Contact forces on a line: energy bounds for AABB and AAABB with masses 1 : 1

Particles on a continuous line, at zero total momentum, have H = Σpᵢ²/2mᵢ − Σgᵢⱼ δ(xᵢ − xⱼ), with ħ = 1, masses m_A = 1 and m_B = 1, and couplings g_AA = 1, g_AB = 4 and g_BB = −1. Like particles are bosons. Bound the bottom E of the spectrum of AABB and AAABB, and test its stability.

Bounds given as decimals are rounded outwards (lower ones down, upper ones up), and decimal values of ε down. Percentages come from the printed numbers.

Pairs. If the kinetic energy is shared out as Σaᵢⱼpᵢⱼ², with pᵢⱼ conjugate to xᵢ − xⱼ, each attractive pair contributes at least −g²/4a. With μ the reduced mass, the naive a = 1/[2μ(N − 1)], for N particles, drops the pairs' overall motion, and Hall and Post's a = (mᵢ + mⱼ)/(2μΣm) does not. Their optimized version also mixes spectators' momenta into each pᵢⱼ (particles are numbered alphabetically). Percentages are gaps to the best upper bound, relative to its size.
For AABB, the attractive pairs AA and AB get a = (1/3, 1/3) and E ≥ −3/4 + 4 × (−12) = −195/4 (146%), or a = (1/2, 1/2) and E ≥ −1/2 + 4 × (−8) = −65/2 (64%). With p₁₂ = (p₁ − p₂)/2 and p₁₃ = (p₁ − p₃)/2 − (3/68)p₂ + (7/68)p₄, the shares can be a = (0.1860, 0.6872), rounded down, and E ≥ −24.63 (24%).
For AAABB, the attractive pairs AA and AB get a = (1/4, 1/4) and E ≥ 3 × (−1) + 6 × (−16) = −99 (171%), or a = (2/5, 2/5) and E ≥ 3 × (−5/8) + 6 × (−10) = −495/8 (70%). With p₁₂ = (p₁ − p₂)/2 and p₁₄ = (p₁ − p₄)/2 − (5/66)(p₂ + p₃) + (5/132)p₅, the shares can be a = (0.15748, 0.57600), rounded down, and E ≥ −46.43 (27%).

Orderings. Cut space into the orderings of the particles, and split each contact's g into shares y and y′ for the two orderings that meet there. In one ordering, give the particles numbers u that step up by y from left to right. Completing the squares |∂ᵢΨ + 2mᵢuᵢΨ|², with Σmu shifted to 0, absorbs those shares and leaves the energy ε = −2[Σmu² − (Σmu)²/Σm], so E ≥ min ε. One choice is y = g/2. Another is Barta's, 2mᵢuᵢ = −∂ᵢ ln ψ for ψ = exp(−Σκᵢⱼ|xᵢ − xⱼ|) with κ = μg, and then ε is ψ's local energy. Mirror images are counted together.
For AABB, κ = 1/2 (AA), 2 (AB) and −1/2 (BB).
ordering | ε for y = g/2 | 2mu from ψ | its ε
AABB | −17/2 | −9/2, −7/2, 9/2, 7/2 | −65/2
ABAB | −40 | −9/2, 1/2, 1/2, 7/2 | −33/2
ABBA | −25/2 | −9/2, 1/2, −1/2, 9/2 | −41/2
BAAB | −41/2 | −7/2, −1/2, 1/2, 7/2 | −25/2
Halving is limited by ABAB, where u = (0, 2, 4, 6) and E ≥ −2[56 − 12²/4] = −40 (102%). Barta's choice is limited by AABB, and gives E ≥ −65/2 (64%).
For AAABB, κ = 1/2 (AA), 2 (AB) and −1/2 (BB).
ordering | ε for y = g/2 | 2mu from ψ | its ε
AAABB | −67/5 | −5, −4, −3, 13/2, 11/2 | −245/4
AABAB | −298/5 | −5, −4, 5/2, 1, 11/2 | −157/4
AABBA | −103/5 | −5, −4, 5/2, 3/2, 5 | −149/4
ABAAB | −247/5 | −5, −3/2, 0, 1, 11/2 | −117/4
ABABA | −80 | −5, −3/2, 0, 3/2, 5 | −109/4
BAAAB | −26 | −11/2, −1, 0, 1, 11/2 | −125/4
Halving is limited by ABABA, where u = (0, 2, 4, 6, 8) and E ≥ −2[120 − 20²/5] = −80 (119%). Barta's choice is limited by AAABB, and gives E ≥ −245/4 (68%).

Best shares. Maximizing min ε, with y + y′ ≥ g at each contact, is a convex problem, whose solution is rounded here. The last column compares its multipliers with the orderings' probabilities in the best one-term trial state, each rounded so that they add up to 1. For AABB:
ordering | y | ε | probability
AABB | 0.5, 3.14, −0.5 | −20.22 | 0.297 / 0.239
ABAB | 2.02, 0.86, 1.52 | −20.23 | 0.354 / 0.379
ABBA | 2.48, −0.5, 2.48 | −20.15 | 0.165 / 0.163
BAAB | 1.98, 0.5, 1.98 | −20.15 | 0.184 / 0.219
So E ≥ −20.23, and with six decimals in y, E ≥ −20.20 (1.9%, 0.06 s).
For AAABB:
ordering | y | ε | probability
AAABB | 0.5, 0.5, 3.6, −0.5 | −36.83 | 0.163 / 0.124
AABAB | 0.5, 2.49, 0.4, 1.8 | −36.97 | 0.202 / 0.192
AABBA | 0.5, 2.96, −0.5, 2.2 | −36.85 | 0.203 / 0.207
ABAAB | 1.5, 1.51, 0.5, 2.19 | −36.95 | 0.219 / 0.238
ABABA | 1.81, 1.04, 1.04, 1.81 | −36.82 | 0.113 / 0.128
BAAAB | 2.5, 0.5, 0.5, 2.5 | −37.00 | 0.100 / 0.111
So E ≥ −37.00, and with six decimals in y, E ≥ −36.90 (1.2%, 0.03 s).

Upper bounds. The state exp(−Σ c × gap between neighbours) is continuous if each rate c depends only on the two groups that the gap separates, and an ordering then has weight Π1/c, as does its mirror image.
For AABB, ψ has c = 9/2 (A|ABB), 7/2 (B|AAB), 8 (AA|BB) and 4 (AB|AB), and the weighted mean of its ε gives E ≤ −1117/58. Rates (4.4, 3.8, 7.3, 4.6) give −19.67, and a sum of six such terms gives −19.82 (2.4 s).
For AAABB, ψ has c = 5 (A|AABB), 11/2 (B|AAAB), 9 (AA|ABB), 13/2 (AB|AAB) and 12 (BB|AAA), and the weighted mean of its ε gives E ≤ −35.87. Rates (5.2, 5.6, 8.8, 7.1, 11) give −36.30, and a sum of six such terms gives −36.47 (4.8 s).

Result. The same method bounds the fragments, whose energies are the break-up thresholds. For AABB, −20.20 ≤ E ≤ −19.82. The thresholds obey E(AAB) ≥ −9.84, E(AB) + E(AB) ≥ −8.00, E(ABB) ≥ −7.70 and E(BB) + E(AA) ≥ −0.25, so AABB is stable by at least 9.9. For AAABB, −36.90 ≤ E ≤ −36.47. The thresholds obey E(AABB) ≥ −20.20, E(AAAB) ≥ −17.67, E(AAB) + E(AB) ≥ −13.84 and E(ABB) + E(AA) ≥ −7.95, and the rest are no lower than the last, so AAABB is stable by at least 16.